Raising a lower bound one three-body moment at a time: 6 electrons in 6 orbitals of thymine with its C1–C2 bond stretched to 2.85 Å

Thymine (C₅H₆N₂O₂, SMILES Cc1c[nH]c(=O)[nH]c1=O, with its heavy atoms numbered from the left), with its C1–C2 bond stretched from 1.49 to 2.85 Å. Bond lengths in Å: C2–C3 1.34; N7–H15 1.01. We keep 6 electrons in 6 localized RHF/6-31G orbitals, and freeze the other 60. Filled in the mean field: 1 = σ(N7–H15), 2 = σ(C1–C2), 3 = π(C2–C3). Empty: 4 = π*(C2–C3), 5 = σ*(C1–C2), 6 = σ*(N7–H15).

Let a_p and b_p remove an up and a down electron from orbital p, and E_pq = a_p†a_q + b_p†b_q. Then H = Σ h_pq E_pq + ½ Σ (pq|rs) (E_pq E_rs − δ_qr E_ps) is defined by these rounded integrals, with h_pq = h_qp and (pq|rs) = (qp|rs) = (rs|pq). Any others are set to zero. That can drop small repulsion integrals. With that and the rounding, this H is only a model of the active space. Energies are in millihartree.
h11 = −2272, h22 = −1730, h33 = −1842, h44 = −1462, h55 = −1418, h66 = −1235, h12 = −14, h15 = −3, h16 = −131, h25 = 326, h26 = −3, h34 = −175, h56 = −1
(11|11) = 768, (11|22) = 140, (11|33) = 177, (11|44) = 171, (11|55) = 130, (11|66) = 678, (22|22) = 443, (22|33) = 320, (22|44) = 310, (22|55) = 417, (22|66) = 135, (33|33) = 438, (33|44) = 443, (33|55) = 274, (33|66) = 169, (44|44) = 485, (44|55) = 267, (44|66) = 164, (55|55) = 470, (55|66) = 126, (66|66) = 668
(16|16) = 168, (23|23) = 17, (24|24) = 18, (25|25) = 159, (34|34) = 126, (35|35) = 9, (45|45) = 10
(11|12) = −2, (11|15) = 18, (11|16) = 59, (11|25) = −28, (11|26) = 10, (11|34) = 8, (11|56) = 3, (22|12) = 2, (22|15) = −7, (22|16) = 14, (22|25) = −61, (22|26) = −7, (22|34) = 78, (22|56) = 2, (33|12) = 5, (33|15) = −3, (33|16) = 22, (33|25) = −110, (33|26) = −3, (33|34) = 18, (33|56) = 5, (44|12) = 4, (44|15) = −3, (44|16) = 21, (44|25) = −109, (44|26) = −3, (44|34) = −22, (44|56) = 5, (55|15) = −8, (55|16) = 13, (55|25) = 28, (55|26) = −7, (55|34) = 63, (66|12) = −2, (66|15) = 16, (66|25) = −27, (66|26) = 10, (66|34) = 8, (66|56) = 2
(12|16) = 3, (12|25) = −4, (12|34) = 2, (15|34) = −2, (16|25) = −6, (16|26) = −2, (16|56) = 7, (23|24) = 16, (23|35) = −12, (23|45) = −12, (24|35) = −11, (24|45) = −13, (25|34) = −44, (25|56) = −5, (35|45) = 9

E₀ is the lowest energy of this finite-basis H for N↑ = 3 up and N↓ = 3 down electrons. Write u_p = a_p†a_p and d_p = b_p†b_p for the occupations. ⟨H⟩ is linear in the moments, the expectation values of normal-ordered products, which make up the reduced density matrices (RDMs). As H is real, we can take the state to be real, so that a product and its adjoint have the same moment. We also average every state over exchanging up and down, so that ⟨d1⟩ = ⟨u1⟩ and so on. Minimizing ⟨H⟩ over all values of the moments that meet a chosen set of necessary conditions is a semidefinite program, and gives a lower bound (the variational 2-RDM method, or bootstrap).

The N-representability conditions that we impose are:
- Sum rules: ⟨(N↑ − 3)X⟩ = ⟨(N↓ − 3)X⟩ = 0, where X is 1, a_p†a_q or b_p†b_q.
- Products of occupations have the moments of some probability distribution over determinants. Any other moment has the box bounds ±0.5.
- The square O†O has ⟨O†O⟩ ≥ 0 for every real combination O of the operators in a chosen basis, so that their moment matrix ⟨A†B⟩ is positive semidefinite. It has a block for each way of changing N↑ and N↓, up to exchanging them: a†a (with b†b and 1), a†b, aa, ba, a†a†, a†b†, a and a†. Complete blocks give the P (pair), Q (hole pair) and G (particle–hole) conditions.

This H is small enough to diagonalize, so we do that first. To make a trial state, we take the main kets of the exact lowest state, and optimize and round their amplitudes. This trial state, which we don't normalize, gives an upper bound. In its kets, pq creates the singlet pair a_p†b_q† + a_q†b_p†, and pp creates a_p†b_p†.
ψ = 100|11 22 33⟩ − 34|11 33 55⟩ − 16|11 22 44⟩ − 9|22 33 66⟩ + 7|11 25 33⟩ + 6|11 44 55⟩ − 5|11 23 45⟩ + 3|33 55 66⟩ − |11 25 44⟩ + |22 44 66⟩
Its energy is U ≈ −7618.958, and its correlation energy, counted from its first ket, is 94. The orbitals hold 1.98, 1.78, 1.94, 0.06, 0.22 and 0.02 electrons. By the gap we mean U minus the lower bound, and by a gain or loss a rise or fall of the lower bound.

Let T be a product that moves one or two electrons, and let Π project on a pattern of occupations of some spin orbitals that T leaves alone, its spectators. The Cauchy–Schwarz inequality gives |⟨ΠT⟩| ≤ √(⟨ΠT†T⟩⟨ΠTT†⟩), which is the condition from a 2×2 moment matrix. For T = a1†a2, say, T†T = u2(1 − u1) and TT† = u1(1 − u2). So the right side has the probabilities of the determinants that ΠT acts on and leads to, and our distribution gives both. With one spectator for a T that moves two electrons, or two for a T that moves one, the left sides for all the patterns share a single new three-body moment z: the average of T times the spectators' occupations. Each confines z to an interval, and if the intervals don't meet, the minimizer is ruled out.

We start with these operators in the basis:
Complete blocks: a†a, a†b, aa, ba, a†a†, a†b†
The bound is then −7622.40.

At each step we add one three-body moment with its inequalities. A candidate's conflict is the highest lower end of its intervals minus the lowest upper end, which is never positive in a true state. We work it out for every new moment whose patterns can all occur. Where it is positive, we shortlist the moments with the largest conflicts, the best by a cheap score that uses ψ, and a few at random. We try each candidate by solving again, and keep the best. Those that we show or work through are picked afterwards: the winner, and a random sample of the others. Choices are made before rounding, and ties or very near ties are broken arbitrarily. Gains, losses and computed bounds follow from the rounded gaps, so a very small gain or loss shows as zero. Moments, matrix entries, weights and other diagnostics are each rounded from unrounded values, so they can disagree in the last digits, or show as zero when small. Numbers are computed in floating point unless they are called proved. Proved bounds are rounded outwards, and the windows between them come from the printed numbers, as do percentages. By the minimizer we mean the optimal moments, taken near their analytic centre if they aren't unique.

Step 1. The gap is 3.44. We try 17 candidates, and show 8.
The off-diagonal moments that lower the minimizer's energy most, relative to ψ, are ⟨a3†b3†b4a4⟩ = −0.168 (−0.156 in ψ; coefficient 252 in ⟨H⟩, counting every term with this moment), ⟨a2†b2†b4a4⟩ = −0.04 (0.00 in ψ; coefficient 36 in ⟨H⟩), ⟨a2†b2†b5a5⟩ = −0.304 (−0.300 in ψ; coefficient 318 in ⟨H⟩) and ⟨u3a2†a5⟩ = 0.0422 (0.0394 in ψ; coefficient −392 in ⟨H⟩).
The minimizer's likeliest determinants, leaving out mirror images, have these probabilities (and in ψ): u1u2u3d1d2d3 0.86 (0.85), u1u3u5d1d3d5 0.10 (0.10), u1u2u4d1d2d4 0.020 (0.022), u1u4u5d1d4d5 0.0078 (0.0031), u2u3u6d2d3d6 0.0043 (0.0069), u1u2u3d1d3d5 0.0023 (0.0042), u1u2u4d1d4d5 0.0017 (0.0001).
(a) Take T = a2†b3†b4a5 and z = ⟨u3T⟩. The minimizer has ⟨T⟩ = 0.051 (0.045 in ψ; coefficient −176 in ⟨H⟩).
For u3 = 1, |z| ≤ √(0.00058 × 0.87) = 0.022.
For u3 = 0, |⟨T⟩ − z| ≤ √(0.010 × 0.00057) = 0.002, so 0.049 ≤ z ≤ 0.053.
The conflict is 0.027, and adding z gains 0.61.
(b) Take T = a2†b3†b5a4 and z = ⟨u3T⟩. The minimizer has ⟨T⟩ = 0.046 (0.0451 in ψ; coefficient −44 in ⟨H⟩).
For u3 = 1, |z| ≤ √(0.00015 × 0.86) = 0.011.
For u3 = 0, |⟨T⟩ − z| ≤ √(0.0079 × 0.00016) = 0.001, so 0.045 ≤ z ≤ 0.047.
The conflict is 0.034, and adding z gains 0.49.
Other candidates:
T | spectators | conflict | gain
a2†a5 | d1, d5 | 0.00083 | 0.00
a2†a5 | d2, d3 | 0.0095 | 0.00
a2†a5 | d2, d4 | 0.0094 | 0.00
a2†b2†b4a4 | u5 | 0.033 | 0.24
a2†b3†b5a4 | d2 | 0.034 | 0.55
a3†b4†b6a5 | d3 | 0.00085 | 0.00
We keep T = a2†b3†b4a5 with spectator u3.

Step 2. The gap is 2.828. We try 15 candidates, and show 9.
(a) Take T = a2†a5 and z = ⟨u3d5T⟩. The minimizer has ⟨T⟩ = 0.0422 (0.0402 in ψ; coefficient 1304 in ⟨H⟩), ⟨u3T⟩ = 0.0420 (0.0394 in ψ; coefficient −392 in ⟨H⟩) and ⟨d5T⟩ = −0.0232 (−0.0208 in ψ; coefficient 112 in ⟨H⟩).
For u3 = 1 and d5 = 1, |z| ≤ √(0.0983 × 0.00262) = 0.0160.
For u3 = 1 and d5 = 0, |⟨u3T⟩ − z| ≤ √(0.004585 × 0.861) = 0.0628, so −0.0208 ≤ z ≤ 0.1048.
For u3 = 0 and d5 = 1, |⟨d5T⟩ − z| ≤ √(0.0059 × 0.00353) = 0.0046, so −0.0278 ≤ z ≤ −0.0186.
For u3 = 0 and d5 = 0, |⟨T⟩ − ⟨u3T⟩ − ⟨d5T⟩ + z| ≤ √(0.00171 × 0.0197) = 0.0058, so −0.0292 ≤ z ≤ −0.0176.
The conflict is 0.0026, and adding z gains 0.012.
(b) Take T = a2†b3†b5a4 and z = ⟨u3T⟩. The minimizer has ⟨T⟩ = 0.0493 (0.045 in ψ; coefficient −44 in ⟨H⟩).
For u3 = 1, |z| ≤ √(0.001427 × 0.861) = 0.0351.
For u3 = 0, |⟨T⟩ − z| ≤ √(0.0053 × 0.00130) = 0.0026, so 0.0467 ≤ z ≤ 0.0519.
The conflict is 0.0116, and adding z gains 0.165.
Other candidates:
T | spectators | conflict | gain
a2†a5 | u4, d5 | 0.0026 | 0.013
a2†a5 | d2, d3 | 0.013 | 0.020
a2†a5 | d2, d4 | 0.013 | 0.017
a2†a5 | d4, d5 | 0.013 | 0.019
a2†b2†b4a4 | u5 | 0.019 | 0.158
a2†b3†b5a4 | d4 | 0.013 | 0.230
a1†b4†b3a5 | u6 | 0.0015 | 0.002
We keep T = a2†b3†b5a4 with spectator d4.

Step 3. The gap is 2.598. We try 20 candidates, and show 7.
Off the diagonal, the energy is lowered most by ⟨a2†b3†b4a5⟩ = 0.055 (0.045 in ψ; coefficient −176 in ⟨H⟩), ⟨u3a2†a5⟩ = 0.043 (0.039 in ψ; coefficient −392 in ⟨H⟩), ⟨d2a2†a5⟩ = 0.066 (0.061 in ψ; coefficient −244 in ⟨H⟩) and ⟨a3†b3†b4a4⟩ = −0.160 (−0.156 in ψ; coefficient 252 in ⟨H⟩).
(a) Take T = a2†a5 and z = ⟨d4d5T⟩. The minimizer has ⟨T⟩ = 0.0429 (0.0402 in ψ; coefficient 1304 in ⟨H⟩), ⟨d4T⟩ = 0.0015 (0.0009 in ψ; coefficient −436 in ⟨H⟩) and ⟨d5T⟩ = −0.0235 (−0.0208 in ψ; coefficient 112 in ⟨H⟩).
For d4 = 1 and d5 = 1, |z| ≤ √(0.0077 × 0) = 0.0000.
For d4 = 1 and d5 = 0, |⟨d4T⟩ − z| ≤ √(0.00238 × 0.0200) = 0.0069, so −0.0054 ≤ z ≤ 0.0084.
For d4 = 0 and d5 = 1, |⟨d5T⟩ − z| ≤ √(0.0959 × 0.00672) = 0.0254, so −0.0489 ≤ z ≤ 0.0019.
For d4 = 0 and d5 = 0, |⟨T⟩ − ⟨d4T⟩ − ⟨d5T⟩ + z| ≤ √(0.004374 × 0.859) = 0.0613, so −0.1262 ≤ z ≤ −0.0036.
The conflict is 0.0036, and adding z gains 0.027.
(b) Take T = a2†b2†b4a4 and z = ⟨u3T⟩. The minimizer has ⟨T⟩ = −0.0163 (0.000 in ψ; coefficient 36 in ⟨H⟩).
For u3 = 1, |z| ≤ √(0.0000527 × 0.86) = 0.0067.
For u3 = 0, |⟨T⟩ − z| ≤ √(0.0071 × 0) = 0.0000, so −0.0163 ≤ z ≤ −0.0163.
The conflict is 0.0096, and adding z gains 0.043.
Other candidates:
T | spectators | conflict | gain
a1†a5 | u2, d3 | 0.00030 | 0.000
a1†a6 | d1, d3 | 0.0035 | 0.000
a1†a6 | d4, d6 | 0.0034 | 0.000
a2†a5 | u3, d2 | 0.0028 | 0.017
a2†a5 | u4, d5 | 0.0024 | 0.018
We keep T = a2†b2†b4a4 with spectator u3.

Step 4. The gap is 2.555. We try 21 candidates, and show 7.
The minimizer's likeliest determinants, leaving out mirror images, have these probabilities (and in ψ): u1u2u3d1d2d3 0.85 (0.85), u1u3u5d1d3d5 0.095 (0.10), u1u2u4d1d2d4 0.020 (0.022), u1u4u5d1d4d5 0.0067 (0.0031), u2u3u6d2d3d6 0.0046 (0.0069), u1u2u3d1d3d5 0.0038 (0.0042), u1u2u4d1d3d5 0.0023 (0.0021).
(a) Take T = a2†a5 and z = ⟨u4d2T⟩. The minimizer has ⟨T⟩ = 0.04311 (0.0402 in ψ; coefficient 1304 in ⟨H⟩), ⟨d2T⟩ = 0.06666 (0.061 in ψ; coefficient −244 in ⟨H⟩) and ⟨u4T⟩ = −0.00032 (0.0009 in ψ; coefficient −384 in ⟨H⟩).
For u4 = 1 and d2 = 1, |z| ≤ √(0.0001383 × 0.0197) = 0.00165.
For u4 = 1 and d2 = 0, |⟨u4T⟩ − z| ≤ √(0.00761 × 0.002511) = 0.00437, so −0.00469 ≤ z ≤ 0.00405.
For u4 = 0 and d2 = 1, |⟨d2T⟩ − z| ≤ √(0.006690 × 0.8586) = 0.07579, so −0.00913 ≤ z ≤ 0.14245.
For u4 = 0 and d2 = 0, |⟨T⟩ − ⟨d2T⟩ − ⟨u4T⟩ + z| ≤ √(0.09605 × 0.004179) = 0.02003, so 0.00320 ≤ z ≤ 0.04326.
The conflict is 0.00155, and adding z gains 0.015.
(b) Take T = a2†a5 and z = ⟨d2d4T⟩. The minimizer has ⟨T⟩ = 0.0431 (0.0402 in ψ; coefficient 1304 in ⟨H⟩), ⟨d2T⟩ = 0.0667 (0.061 in ψ; coefficient −244 in ⟨H⟩) and ⟨d4T⟩ = 0.0015 (0.0009 in ψ; coefficient −436 in ⟨H⟩).
For d2 = 1 and d4 = 1, |z| ≤ √(0.00251 × 0.0197) = 0.0070.
For d2 = 1 and d4 = 0, |⟨d2T⟩ − z| ≤ √(0.004318 × 0.859) = 0.0609, so 0.0058 ≤ z ≤ 0.1276.
For d2 = 0 and d4 = 1, |⟨d4T⟩ − z| ≤ √(0.0076 × 0) = 0.0000, so 0.0015 ≤ z ≤ 0.0015.
For d2 = 0 and d4 = 0, |⟨T⟩ − ⟨d2T⟩ − ⟨d4T⟩ + z| ≤ √(0.0960 × 0.00669) = 0.0253, so −0.0002 ≤ z ≤ 0.0504.
The conflict is 0.0043, and adding z gains 0.027.
Other candidates:
T | spectators | conflict | gain
a1†a6 | d1, d3 | 0.0035 | 0.000
a2†a5 | d3, d5 | 0.0042 | 0.030
a1†a3†a5a4 | u2 | 0.0090 | 0.004
a1†a3†a5a4 | d6 | 0.0055 | 0.000
a3†b3†b4a4 | u2 | 0.0036 | 0.136
We keep T = a3†b3†b4a4 with spectator u2.

Step 5. The gap is 2.419. We try 19 candidates, and show 10.
Off the diagonal, the energy is lowered most by ⟨a2†b3†b4a5⟩ = 0.056 (0.045 in ψ; coefficient −176 in ⟨H⟩), ⟨u3a2†a5⟩ = 0.043 (0.039 in ψ; coefficient −392 in ⟨H⟩), ⟨d2a2†a5⟩ = 0.067 (0.061 in ψ; coefficient −244 in ⟨H⟩) and ⟨a3†a4⟩ = 0.0045 (0.0026 in ψ; coefficient −700 in ⟨H⟩).
Take T = a3†b3†b5a5 and z = ⟨u2T⟩. The minimizer has ⟨T⟩ = −0.0196 (0.000 in ψ; coefficient 18 in ⟨H⟩).
For u2 = 1, |z| ≤ √(0.0000616 × 0.86) = 0.0073.
For u2 = 0, |⟨T⟩ − z| ≤ √(0.0053 × 0.00025) = 0.0012, so −0.0208 ≤ z ≤ −0.0184.
The conflict is 0.0111, and adding z gains 0.032.
Other candidates:
T | spectators | conflict | gain
a1†a5 | u2, d6 | 0.0020 | 0.001
a1†a6 | d1, d5 | 0.0032 | 0.000
a1†a6 | d5, d6 | 0.0031 | 0.000
a2†a5 | u4, d5 | 0.0031 | 0.016
a2†a5 | d2, d4 | 0.0034 | 0.009
a2†a5 | d4, d5 | 0.0041 | 0.013
a1†a3†a5a4 | u2 | 0.010 | 0.006
a1†a3†a5a4 | u6 | 0.010 | 0.006
a3†b3†b5a5 | u4 | 0.011 | 0.032
We keep T = a3†b3†b5a5 with spectator u2.

With 5 three-body moments, the bound is −7621.345 and the gap is 2.387. We stop here, because our limited search finds no candidate that gains much, though a wider one might. This is what each of the earlier moments is now worth:
T | spectators | gain when added | loss if removed now
a2†b3†b4a5 | u3 | 0.61 | 0.359
a2†b3†b5a4 | d4 | 0.230 | 0.229
a2†b2†b4a4 | u3 | 0.043 | 0.145
a3†b3†b4a4 | u2 | 0.136 | 0.168
For comparison, complete P, Q and G conditions with our distribution over determinants but none of these inequalities would leave a gap of 3.44. Adding the T1 and T2 conditions as well, ⟨O†O + OO†⟩ ≥ 0 for every cubic O, would leave 0.905.

The sum-of-squares certificate for the conditions that we chose, rounded to rational numbers and verified in exact arithmetic, proves E₀ ≥ −7621.346.

With the trial state, we have proved −7621.346 ≤ E₀ ≤ −7618.958, a window of 2.388, or 2.5% of ψ's correlation energy. Our earlier diagonalization gave E₀ ≈ −7619.792, so the lower bound is off by 1.554 and the upper by 0.834.